Periodic minorants for the fluxonium potential 0.25φ² − 10 cos φ − cos 2φ

A Josephson junction shunted by an inductor, at zero flux, has H = 4n² + V in units of its charging energy, with V = 0.25φ² − 10 cos φ − cos 2φ. Here n = −i d/dφ, and φ runs over the whole line. Bound the two lowest levels, E₀ and E₁.

Bounds, including those on π² and E₁ − E₀, are rounded outwards (lower ones down, upper ones up). Gaps come from the printed numbers.

Replacing the cosines by −11 leaves an oscillator of frequency 2, so E₀ ≥ −10.00 and E₁ ≥ −8.00. To do better, take a whole number M, put z = cos(φ/M), and keep the first J of the positive terms in φ² = M²[2(1 − z) + (1/3)(1 − z)² + (4/45)(1 − z)³ + …], for |φ| ≤ πM. Neumann cuts at ±πM only lower the levels, so in each parity the lesser of the inner level and the least V outside is a lower bound. With M = 4, V > 28.2 outside, as π² > 9.8, and J = 1 gives V ≥ −128z⁸ + 256z⁶ − 240z⁴ + 112z² − 8z − 3 inside. The inner problem's lowest even and odd states ψ have the sign of a factor G, so μₜ = ∫zᵗGψ dφ are moments of a positive measure (Handy and Bessis). Write (H − E)Gh(z) = GR, with primes for d/dz. Then ∫GRψ dφ = 0 is their recursion.
For E₀, with G = 1 and μ₀ = 1:
  R = (0.25z² − 0.25)h″ + 0.25zh′ + (−128z⁸ + 256z⁶ − 240z⁴ + 112z² − 8z − 3 − E)h
  −128μₜ₊₈ + 256μₜ₊₆ − 240μₜ₊₄ + 112μₜ₊₂ − 8μₜ₊₁ + [0.25(t² − 12) − E]μₜ − 0.25t(t − 1)μₜ₋₂ = 0
  μ₈ = (−3 − E − 8μ₁ + 112μ₂ − 240μ₄ + 256μ₆)/128
  μ₉ = (−11μ₁ − 4Eμ₁ − 32μ₂ + 448μ₃ − 960μ₅ + 1024μ₇)/512
  μ₁₀ = (−13 − 4E − 32μ₁ + 444μ₂ − 2Eμ₂ − 16μ₃ − 736μ₄ + 544μ₆)/256
At E = −8,
  h = z⁴ − z² − 1.2z + 1.2664
  h′ = 4z³ − 2z − 1.2
  h″ = 12z² − 2
  R = −128z¹² + 384z¹⁰ + 153.6z⁹ − 658.0992z⁸ − 307.2z⁷ + 676.1984z⁶ + 280z⁵ − 406.936z⁴ − 126.4z³ + 142.4368z² − 16.4312z + 6.832
R is positive for −1 < z < 1. As h > 0 too, the local energy E + R/h exceeds E, and E₀ > −8 (Barta).
For E₁, with G = sin(φ/8) and μ₀ = 1:
  R = (0.25z² − 0.25)h″ + (0.5z + 0.25)h′ + (−128z⁸ + 256z⁶ − 240z⁴ + 112z² − 8z − 2.9375 − E)h
  −128μₜ₊₈ + 256μₜ₊₆ − 240μₜ₊₄ + 112μₜ₊₂ − 8μₜ₊₁ + [0.0625(4t² + 4t − 47) − E]μₜ + 0.25tμₜ₋₁ − 0.25t(t − 1)μₜ₋₂ = 0
  μ₈ = (−47 − 16E − 128μ₁ + 1792μ₂ − 3840μ₄ + 4096μ₆)/2048
  μ₉ = (4 − 39μ₁ − 16Eμ₁ − 128μ₂ + 1792μ₃ − 3840μ₅ + 4096μ₇)/2048
  μ₁₀ = (−102 − 32E − 248μ₁ + 3561μ₂ − 16Eμ₂ − 128μ₃ − 5888μ₄ + 4352μ₆)/2048
At E = 0,
  h = z⁸ − 2z⁶ − z⁵ + 3.1z⁴ − 0.33z³ − 0.924z² + 0.05z + 0.1457
  h′ = 8z⁷ − 12z⁵ − 5z⁴ + 12.4z³ − 0.99z² − 1.848z + 0.05
  h″ = 56z⁶ − 60z⁴ − 20z³ + 37.2z² − 1.98z − 1.848
  R = −128z¹⁶ + 512z¹⁴ + 128z¹³ − 1148.8z¹² − 213.76z¹¹ + 1503.872z¹⁰ + 141.12z⁹ − 1208.1311z⁸ − 2z⁷ + 585.1342z⁶ − 81.3225z⁵ − 115.67225z⁴ + 21.071375z³ + 7.69915z² − 1.254475z + 0.04650625
R is positive for −1 < z < 1, with minimum 7.3×10⁻⁴ at z ≈ 0.899. Also h > 0, so E₁ > 0.

The table has the best bounds found for other M and J too, each with an exactly checked h. Diagonalization guides the choice of M, E and the highest moment, and the times leave out the lower orders run first. The gap is from E₀'s lower bound to its best upper bound, which is given below, relative to E₁ − E₀ ≈ 8.83.

M | J | highest moment in either parity | E₀ ≥ | E₁ ≥ | gap | seconds
4 | 1 | 40 | −6.07038 | 1.5 | 9.7×10⁻⁵ | 1
4 | 2 | 40 | −6.069541 | 2.744 | 2.2×10⁻⁶ | 2
5 | 1 | 48 | −6.07007 | 2.18 | 6.2×10⁻⁵ | 3
5 | 3 | 56 | −6.06952212 | 2.75993 | 3.4×10⁻⁸ | 6
6 | 4 | 64 | −6.069521899 | 2.760159 | 8.7×10⁻⁹ | 11
7 | 8 | 80 | −6.0695233 | 2.7601748382 | 1.7×10⁻⁷ | 22

For M = 5 and J = 3 the potential is (−18432z¹⁰ + 46080z⁸ − 40320z⁶ − 5760z⁵ + 14400z⁴ + 7180z³ − 1665z² − 2460z + 581)/36. Moments up to z¹², z¹⁶, z²⁰, z²⁴, z³², z⁴⁰ and z⁴⁸ give E₀ ≥ −8.3, −6.75, −6.22, −6.098, −6.07019, −6.0695317 and −6.06952212.

From above, a Gaussian of variance v, and φ times it, have the energies
  1/v + 0.25v − 10 exp(−0.5v) − exp(−2v)
  3/v + 0.75v − 10(1 − v) exp(−0.5v) − (1 − 4v) exp(−2v)

oscillator states of each parity | v | E₀ ≤ | E₁ ≤
1 | 0.4 | −6.036 | 3.16
4 | 0.4 | −6.06931 | 2.772
12 | 0.6 | −6.069521820 | 2.76054
45 | 0.8 | −6.069521822 | 2.7601748456

So the best bounds put the transition energy E₁ − E₀ in [8.8296966602, 8.8296967446].